The size of the ground state of the Lennard-Jones (12,6) potential, from energies alone

In the continuum in three dimensions, H = −∇² + V(r) (ħ = 1, mass ½), with V(r) = 150(1/r¹² − 2/r⁶). Without its wavefunction, bound the ground state's kinetic energy ⟨T⟩, ⟨r²⟩, ⟨1/r⟩, the probability P of r < 1.2, and the polarizability α, defined by the second-order shift −½αF² under a potential Fz. Each gap is relative to the middle of its interval.

Bounds are rounded outwards (lower ones down, upper ones up), and the least transition energy Δ is rounded down. Gaps and other percentages come from the printed numbers.

Validated node counts give −86.68753 < E < −86.68752 for the ground state, and put the lowest p level above −84.95113. So every dipole transition costs at least Δ = 1.73639. The Thomas–Reiche–Kuhn sum Σ(Eₙ − E)|⟨n|z|0⟩|² = 1 then gives ⟨r²⟩ ≤ 3/Δ ≤ 1.7278 and ⟨T⟩ ≥ 3Δ/4 ≥ 1.3022 (Bertlmann–Martin).

For any f, the ground-state energy E(δ) of H + δf is concave in δ, with slope ⟨f⟩ at 0. So ⟨f⟩ lies between (E(δ) − E)/δ and (E − E(−δ))/δ, which need only lower bounds on E(±δ) and the upper bound on E. A numerical wavefunction was used to choose the size of δ, but any δ gives valid bounds.

For f = T, which changes the mass:
δ | E(δ) above | lower | E(−δ) above | upper | gap
0.1 | −84.101 | 25.8 | −89.457 | 27.7 | 7.1%
0.02 | −86.15640 | 26.55 | −87.22592 | 26.92 | 1.4%
0.004 | −86.58073 | 26.697 | −86.79462 | 26.775 | 0.29%

For f = r², H − δf is unbounded below, which gives no upper bound:
δ | E(δ) above | lower
2 | −84.30134 | 1.1930
0.4 | −86.20982 | 1.19425
0.08 | −86.59197 | 1.19437

For f = 1/r:
δ | E(δ) above | lower | E(−δ) above | upper | gap
5 | −82.05023 | 0.92745 | −91.32941 | 0.92838 | 0.10%
1 | −85.75971 | 0.92781 | −87.61554 | 0.92802 | 0.023%
0.2 | −86.50195 | 0.92785 | −86.87312 | 0.92800 | 0.016%

For P, f is 1 inside r = 1.2 and 0 outside:
δ | E(δ) above | lower | E(−δ) above | upper | gap
5 | −82.4339 | 0.850 | −90.9979 | 0.863 | 1.5%
1 | −85.83205 | 0.8554 | −87.54528 | 0.8578 | 0.28%
0.2 | −86.51625 | 0.85635 | −86.85890 | 0.85690 | 0.064%

From ⟨T⟩ ≤ 26.775, Heisenberg's inequality gives ⟨r²⟩ ≥ 2.25/⟨T⟩ ≥ 0.084033, and its Coulomb version gives ⟨1/r⟩ ≤ √⟨T⟩ ≤ 5.1745. The first is exact for a Gaussian and the second for an exponential. At the uncertified true values, ⟨T⟩ ≈ 26.736, ⟨r²⟩ ≈ 1.1946 and ⟨1/r⟩ ≈ 0.92792, these two inequalities miss by 93% and 457%, while the sum rule misses ⟨r²⟩ by 45% and ⟨T⟩ by 95%.

Altogether 1.19437 ≤ ⟨r²⟩ ≤ 1.7278. Since α = 2Σ|⟨n|z|0⟩|²/(Eₙ − E), Cauchy–Schwarz with the sum rule gives α ≥ ⟨r²⟩²/4.5 ≥ 0.31 (Kirkwood), and replacing each denominator by Δ gives α ≤ 2⟨r²⟩/(3Δ) ≤ 0.67.

The same steps for other parameters, each with its own small δ:
- V = 30(1/r¹² − 2/r⁶) has Δ = 1.3361 and 1.002 ≤ ⟨T⟩ ≤ 7.081, so 0.3177 ≤ ⟨r²⟩ ≤ 2.246, which miss the uncertified 1.7022 by 81% and 32%. Concavity gives ⟨r²⟩ ≥ 1.701, so 0.642 ≤ α ≤ 1.13.
- V = 1000(1/r¹² − 2/r⁶) has Δ = 1.9025 and 1.426 ≤ ⟨T⟩ ≤ 84.66, so 0.02657 ≤ ⟨r²⟩ ≤ 1.577, which miss the uncertified 1.0636 by 98% and 48%. Concavity gives ⟨r²⟩ ≥ 1.063, so 0.251 ≤ α ≤ 0.553.